Ground state of 3 logarithmic charges on the real line beside 1 fixed charge

3 classical unit charges move on the real line, with the pair energy −ln|x − x′|. Each also has the energy U(x) = x²/2 − x − (1/2) ln|x|, from a displaced harmonic trap and a charge 1/2 fixed at 0. Find the lowest energy E₀, and how many charges lie on each side of 0.

Bounds, including the cost of any other n, are rounded outwards (lower ones down, upper ones up). Gaps come from the printed bounds.

With the order fixed, and the number n of charges left of 0, every term is convex, so the energy lies above its tangent plane and a stationary point is that sector's minimum. Following Stieltjes, let y = Π(x − x_i). The force on x_i from the other mobile charges is y″/(2y′), and must equal U′ = x − 1 − (1/2)/x. So xy″ + (−2x² + 2x + 1)y′ vanishes at all 3 zeros of y, and is a multiple of y. The leading power fixes the factor as −6x + λ, with λ still free.

Moving −6xy to the left leaves a tridiagonal eigenvalue problem for λ:
1 ↦ 6x
x ↦ 4x² + 2x + 1
x² ↦ 2x³ + 4x² + 4x
x³ ↦ 6x³ + 9x²
The leading minors of λ minus this matrix, by the three-term recursion, are
λ
λ² − 2λ − 6
λ³ − 6λ² − 14λ + 24
λ⁴ − 12λ³ + 4λ² + 144λ − 36

The last has 4 real roots. Each gives a y with a different n, as isolating its zeros in interval arithmetic shows, so every sector is covered. Σx and E use the unrounded zeros.
λ | Σx | zeros | n | E, at least
−3.083 | 4.541 | 0.497, 1.468, 2.577 | 0 | −1.1426
0.25 | 2.875 | −0.651, 1.158, 2.368 | 1 | −1.366974
4.551 | 0.724 | −1.048, −0.244, 2.017 | 2 | 0.5014
10.282 | −2.141 | −1.403, −0.612, −0.126 | 3 | 5.1438
Each sector attains its E, so −1.366974 ≤ E₀ ≤ −1.366973, with n = 1. Any other n costs at least 0.22 more. For n = 1, y ≈ x³ − 2.875x² + 0.4459x + 1.787.

Cluster bounds, for comparison. Averaging over all subsets of m charges, E is 6/(m(m − 1)) times the mean energy of a subset in the weaker field tU, with t = (m − 1)/2. The same equation gives a subset's minimum. The last column is the gap per pair, relative to the unit coupling.
m | t | best positions | minimum | factor | lower bound | gap
2 | 1/2 | 0.634, 2.366 | −0.65067 | 3 | −1.953 | 20%